Counting the levels of a sum of two powers

In the continuum in three dimensions, H = −∇² + V(r) (ħ = 1, mass ½), with V(r) = r^(3/2) + √r. For E = 15, 12 and 9, limit the number N(ℓ) of levels below E with angular momentum ℓ, and the total Σ(2ℓ + 1)N(ℓ).

Limits and their constants are rounded outwards to the digits shown (lower ones down, upper ones up), before being turned into whole counts. The tables' limits and the percentages come from the printed numbers.

In t = ln r, N(ℓ) counts the levels of −d²/dt² − q below −λ², where λ = ℓ + ½ and q = r²(E − V). At E = 15, q = 15r² − r^(5/2) − r^(7/2), which peaks at r ≈ 3.7 and vanishes at 5.43. As q ≤ 81.6 ≤ 9.5², only ℓ ≤ 8 can count (Hardy). Each nodal interval needs its own share of ∫q₊^p dt, where q₊ = max(q, 0) (Bargmann for p = 1, otherwise Glaser–Martin–Grosse–Thirring):
∫q₊ dt ≈ 87.061, times 1/2, gives N ≤ 43.54/λ
∫q₊² dt ≈ 4767.5, times 3/16, gives N ≤ 894.0/λ³
∫q₊⁴ dt ≈ 2.1844×10⁷, times 945/8192, gives N ≤ 2520000/λ⁷
∫√q₊ dt ≈ 14.977, times 2/π, gives N ≤ 9.54, as V is monotonic (Calogero–Cohn)
Solvable wells in t, with y ∝ r^b, give both limits. Morse's c + A(2y − y²) has ⌈(√A − √(λ² − c))/|b| − ½⌉ levels. A negative count means none. Interval arithmetic proves:
(a) Aimed at ℓ = 0, y = (r/3.7)² allows q ≥ 81(2y − y²), so N ≥ ⌈4.000 − λ/2⌉.
(b) Aimed at ℓ = 0, y = (r/3.7)^(3/2) allows q ≤ 83(2y − y²), so N ≤ ⌈5.574 − 2λ/3⌉.
The table has the three integral limits that depend on λ, which are to be rounded down, and the lettered ones, which are to be rounded up. Then come the range that all the limits prove, Calogero and Cohn's included, and the true N from a validated node count.
ℓ | p=1 | p=2 | p=4 | (a) | (b) | proved | N
0 | 87.1 | 7160 | 323000000 | 3.75 | 5.25 | 4–6 | 5
1 | 29.1 | 265 | 148000 | 3.25 | 4.58 | 4–5 | 4
2 | 17.5 | 57.3 | 4130 | 2.75 | 3.91 | 3–4 | 3
3 | 12.5 | 20.9 | 392 | 2.25 | 3.25 | 3–4 | 3
4 | 9.68 | 9.82 | 67.5 | 1.75 | 2.58 | 2–3 | 2
5 | 7.92 | 5.38 | 16.6 | 1.25 | 1.91 | 2 | 2
6 | 6.70 | 3.26 | 5.15 | 0.75 | 1.25 | 1–2 | 1
7 | 5.81 | 2.12 | 1.89 | 0.25 | 0.58 | 1 | 1
8 | 5.13 | 1.46 | 0.79 | −0.25 | −0.09 | 0 | 0
The total, 121, is bracketed by 4 + 12 + 15 + 21 + 18 + 22 + 13 + 15 = 120 and 6 + 15 + 20 + 28 + 27 + 22 + 26 + 15 = 159. For ℓ ≤ 8, Bargmann alone allows 739, and all the integrals 334. Numerically, as λ rises from ½, N drops at λ ≈ 0.53, 2.47, 4.37, 6.25 and 8.11. These have Σλ ≈ 21.73 and Σλ³ ≈ 876.2, which are 50% and 98% of their Lieb–Thirring limits, 43.54 and 894.0.

At E = 12, q = 12r² − r^(5/2) − r^(7/2), which peaks at r ≈ 3.1 and vanishes at 4.60. As q ≤ 45.99 ≤ 7.5², only ℓ ≤ 6 can count. The integrals are about 49.1604, 1517.2, 2207900 and 11.264, so N ≤ 24.59/λ, 284.5/λ³, 254700/λ⁷ and 7.18.
(a) Aimed at ℓ = 0, y = (r/3.1)² allows q ≥ 45(2y − y²), so N ≥ ⌈2.854 − λ/2⌉.
(b) Aimed at ℓ = 0, y = (r/3.1)^(3/2) allows q ≤ 0.08 + 46(2y − y²), so N ≤ ⌈4.022 − 2√(λ² − 0.08)/3⌉.
ℓ | p=1 | p=2 | p=4 | (a) | (b) | proved | N
0 | 49.2 | 2280 | 32700000 | 2.60 | 3.75 | 3–4 | 3
1 | 16.4 | 84.3 | 15000 | 2.10 | 3.04 | 3–4 | 3
2 | 9.84 | 18.3 | 418 | 1.60 | 2.37 | 2–3 | 2
3 | 7.03 | 6.64 | 39.6 | 1.10 | 1.70 | 2 | 2
4 | 5.47 | 3.13 | 6.82 | 0.60 | 1.03 | 1–2 | 1
5 | 4.48 | 1.71 | 1.68 | 0.10 | 0.37 | 1 | 1
6 | 3.79 | 1.04 | 0.52 | −0.40 | −0.30 | 0 | 0
The total, 56, is bracketed by 3 + 9 + 10 + 14 + 9 + 11 = 56 and 4 + 12 + 15 + 14 + 18 + 11 = 74.

At E = 9, q = 9r² − r^(5/2) − r^(7/2), which peaks at r ≈ 2.5 and vanishes at 3.69. As q ≤ 21.67 ≤ 5.5², only ℓ ≤ 4 can count. The integrals are about 23.235, 337.91, 109190 and 7.7539, so N ≤ 11.62/λ, 63.36/λ³, 12600/λ⁷ and 4.94.
(a) Aimed at ℓ = 0, y = (r/2.5)² allows q ≥ 21(2y − y²), so N ≥ ⌈1.791 − λ/2⌉.
(b) Aimed at ℓ = 0, y = (r/2.5)^(3/2) allows q ≤ 22(2y − y²), so N ≤ ⌈2.627 − 2λ/3⌉.
ℓ | p=1 | p=2 | p=4 | (a) | (b) | proved | N
0 | 23.3 | 507 | 1620000 | 1.54 | 2.30 | 2–3 | 2
1 | 7.75 | 18.8 | 738 | 1.04 | 1.63 | 2 | 2
2 | 4.65 | 4.06 | 20.7 | 0.54 | 0.97 | 1 | 1
3 | 3.32 | 1.48 | 1.96 | 0.04 | 0.30 | 1 | 1
4 | 2.59 | 0.70 | 0.34 | −0.46 | −0.37 | 0 | 0
The total, 20, is bracketed by 2 + 6 + 5 + 7 = 20 and 3 + 6 + 5 + 7 = 21.